Free energy of the spin-½ Heisenberg antiferromagnet on the square–octagon lattice with two types of bond at T = 5

The infinite square–octagon lattice has sites A, B, C and D in each cell (x,y). With a bare letter meaning cell 0, the bonds of type 1 are the translates of A–B, A–C, A–D(0,−1), B–D and C–D; those of type 2 are the translates of B–C(−1,0). Each site has Pauli matrices σ = (X, Y, Z), and H is the sum of σᵢ·σⱼ over bonds of type 1 and (1/4) σᵢ·σⱼ over bonds of type 2. Bound f = −T ln tr e^(−H/T) per site.

Bounds are rounded outwards (lower ones down, upper ones up). Gaps and their scale Δ come from the printed numbers, and Δ is rounded up.

Cover the lattice with copies of a tile of N sites. The product of their Gibbs states gives Nf ≤ −T ln tr e^(−H_tile/T) + ⟨cut bonds⟩ (Gibbs–Bogoliubov).

The tile 1 = A, 2 = B, 3 = C, 4 = D has these levels.
total spin 0: −8, 0
total spin 1: −4, 0 (×2)
total spin 2: 4
The trace is e^(8/5) + 3e^(4/5) + 7 + 5e^(−4/5) ≈ 20.876, and the cut bonds average zero, so f ≤ −3.7982.

These are the bounds from the tiles found to keep the most squared coupling, with times that leave out that search.
N | bonds kept | f ≤ | time
4 | 4 of 6 | −3.7982 | 0.01 s
8 | 9 of 12 | −3.8353 | 0.02 s
12 | 14 of 18 | −3.8477 | 1 s

Now order the sites by y, then x, then letter. Give each a shield, a few earlier sites, and let h be its bonds to earlier sites. By strong subadditivity, f is at least the mean over sites of ⟨h⟩ − T[S(site and shield) − S(shield)]. Each term alone is at least −T ln λmax(R), where R is e^(−h/T) traced over the site.
A has the earlier neighbour D(0,−1), and R = 2.139. Its shield then grows by C(−1,0), D(1,−1), D(−1,0), D(2,−1), D(−2,0).
B has the earlier neighbours A, C(−1,0), and R has eigenvalues 2.081, 2.169 (×3). Its shield then grows by D(1,−1), D(−1,0), D(2,−1), D(−2,0).
C has the earlier neighbour A, and R = 2.139. Its shield then grows by B, D(1,−1), D(−1,0), D(2,−1), D(−2,0).
D has the earlier neighbours C, B, and R has eigenvalues 2.000, 2.377 (×3). Its shield then grows by D(−1,0), D(1,−1), D(−2,0), D(2,−1).
So −(5/4) ln(2.139 × 2.169 × 2.139 × 2.377) gives f ≥ −3.96. The Markov entropy decomposition instead minimizes that mean over density matrices that agree wherever their images under H's symmetries overlap, with shields grown to k sites. Its gap to the best tiling's f ≤ −3.8477 is given relative to Δ = 0.427, the most that the best lower bound lets f lie below −T ln 2.
k | unknown averages | f ≥ | gap/Δ | time
1 | 5 | −3.9408 | 22% | 0.2 s
2 | 6 | −3.8922 | 10% | 0.1 s
3 | 27 | −3.8919 | 10% | 0.2 s
4 | 82 | −3.8918 | 10% | 0.4 s
5 | 341 | −3.8918 | 10% | 2 s
6 | 1158 | −3.8918 | 10% | 11 s

These are some uncertified averages in the density matrices that attain those bounds, with a dash where none of them holds the sites.
average | k = 1 | k = 2 | k = 6
⟨XX⟩ on A, B | −0.261 | −0.235 | −0.235
⟨XX⟩ on A, D(0,−1) | −0.235 | −0.234 | −0.235
⟨XX⟩ on B, C(−1,0) | −0.115 | −0.053 | −0.049
⟨ZZ⟩ on A, C(−1,0) | 0.235 | 0.023 | 0.010
⟨ZZ⟩ on D(0,−1), C(−1,0) | – | −0.067 | −0.002
⟨ZZ⟩ on C, B | 0.333 | 0.079 | 0.079

For comparison, the high-temperature series −T ln 2 − (243/128)T⁻¹ − (321/256)T⁻² + (6657/4096)T⁻³ is no bound. It is set beside the bounds on f here.
T | k = 4 ≥ | tiles ≤ | series
20 | −13.962 | −13.953 | −13.961
10 | −7.134 | −7.116 | −7.132
5 | −3.892 | −3.847 | −3.883
5/2 | −2.628 | −2.485 | −2.589
5/4 | −2.466 | −2.110 | −2.356